A massless particle in a Gaussian shell in one dimension: local-energy bounds for a nonlocal operator

In the continuum in one dimension (ħ = c = 1), H = |p| + V(r), where |p| = √(−∇²), r = |x| and V = −10e^(−(r − 1)²). Bound the lowest level E for even parity and odd parity. Gaps are relative to the binding energy.

Bounds are rounded outwards (lower ones down, upper ones up). Gaps come from the printed numbers.

Dividing out x turns the odd sector into the radial problem in D = 3 dimensions, and the even one has D = 1. The kernel of |p| is negative off the diagonal, so Barta's inequality survives: E ≥ inf L, with L = V + (|p|ψ)/ψ, for any positive ψ. Take ψ = z^h Q(z), with z = a²/(a² + r²), h = (D + 1)/2 and a polynomial Q. Since z^h is the Poisson kernel, |p| acts on it by a derivative in a, and further derivatives give |p|z^(h+j) = z^h Tⱼ(z)/a, with T₀ = 2hz − 1 and Tⱼ₊₁ = Tⱼ + [Tⱼ/2 − (1 − z)(hTⱼ + zTⱼ′)]/(h + j). For each number of terms, a is chosen anew and linear programs choose Q, which is rounded to integers, and interval arithmetic proves each infimum. The tables show L at a few radii, the Ritz upper bound from the same functions, and the gap between the two bounds.

For even parity, D = 1, and the recursion starts with T₀ = −1 + 2z, T₁ = −1/2 − 2z + 4z², T₂ = −3/8 − 3z/4 − 3z² + 6z³ and T₃ = −5/16 − z/2 − z² − 4z³ + 8z⁴.
- a = 2 and Q = 1 give L = V + (−1 + 2z)/2 ≥ −9.8, tightest at r ≈ 1.0. This ψ has ⟨|p|⟩ = 1/4 and ⟨V⟩ ≈ −6.2835.
- a = 1 and Q = 9 − 8z give L = V + (−5 + 34z − 32z²)/Q ≥ −9.3, tightest at r ≈ 1.0.
- a = 1.5 and Q = 1 + 46z − 45z² give L = V + (−57 − 450z + 2552z² − 2160z³)/(12Q) ≥ −9, tightest at r ≈ 1.0.
- a = 2 and Q = 12 − 75z + 151z² − 87z³ give L = V + (−63 + 1668z − 10656z² + 20064z³ − 11136z⁴)/(32Q) ≥ −8.79, tightest at r ≈ 1.1.
- a = 1.2 and Q = 63 − 735z + 3142z² − 5661z³ + 4559z⁴ − 1366z⁵ give L ≥ −8.3, tightest at r ≈ 1.1.
terms | L(0.2) | L(0.6) | L(1.2) | L(2.5) | L(6) | lower | upper | gap | lower bound's time
1 | −4.78 | −8.10 | −9.37 | −1.16 | −0.40 | −9.8 | −6.033 | 47% | 5 ms
2 | −6.72 | −7.66 | −8.99 | −1.17 | −0.47 | −9.3 | −6.641 | 33% | 0.1 s
3 | −7.82 | −7.74 | −8.74 | −1.36 | −1.76 | −9 | −7.613 | 17% | 0.1 s
4 | −7.28 | −7.49 | −8.62 | −6.70 | 0.09 | −8.79 | −7.838 | 12% | 0.2 s
6 | −7.38 | −8.23 | −8.26 | −5.01 | 0.04 | −8.3 | −8.034 | 3.3% | 1 s
With up to eight terms Ritz reaches −8.074, which leaves a gap of 2.8% of the binding energy, itself about 8.08.

For odd parity, D = 3, and the recursion starts with T₀ = −1 + 4z, T₁ = −1/4 − 2z + 6z², T₂ = −1/8 − z/2 − 3z² + 8z³ and T₃ = −5/64 − z/4 − 3z²/4 − 4z³ + 10z⁴.
- a = 1.5 and Q = 1 give L = V + (−2 + 8z)/3 ≥ −8.9, tightest at r ≈ 1.1. This ψ has ⟨|p|⟩ = 1 and ⟨V⟩ ≈ −7.4563.
- a = 1 and Q = 7 − 6z give L = V + (−11 + 80z − 72z²)/(2Q) ≥ −8.69, tightest at r ≈ 1.1.
- a = 0.8 and Q = 9 − 20z + 12z² give L = V + (−55 + 700z − 1560z² + 960z³)/(8Q) ≥ −8.48, tightest at r ≈ 1.1.
- a = 2 and Q = 15 − 81z + 141z² − 74z³ give L = V + (−211 + 5440z − 27312z² + 45568z³ − 23680z⁴)/(64Q) ≥ −8.24, tightest at r ≈ 1.1.
- a = 1.2 and Q = 104 − 1136z + 4609z² − 8153z³ + 6558z⁴ − 1979z⁵ give L ≥ −7.89, tightest at r ≈ 1.1.
terms | L(0.2) | L(0.6) | L(1.2) | L(2.5) | L(6) | lower | upper | gap | lower bound's time
1 | −3.32 | −6.89 | −8.65 | −1.01 | −0.51 | −8.9 | −6.456 | 32% | 5 ms
2 | −5.53 | −6.80 | −8.54 | −1.16 | −0.65 | −8.69 | −6.880 | 23% | 0.1 s
3 | −1.81 | −7.88 | −8.33 | −1.10 | −0.62 | −8.48 | −7.188 | 17% | 0.1 s
4 | −6.92 | −7.09 | −8.11 | −4.03 | 0.20 | −8.24 | −7.497 | 9.6% | 0.2 s
6 | −6.29 | −7.86 | −7.88 | −2.50 | 0.05 | −7.89 | −7.714 | 2.3% | 1.1 s
With up to eight terms Ritz reaches −7.735, which leaves a gap of 2.0% of the binding energy, itself about 7.74.

The step from even parity to odd parity is between 0.18 and 0.57.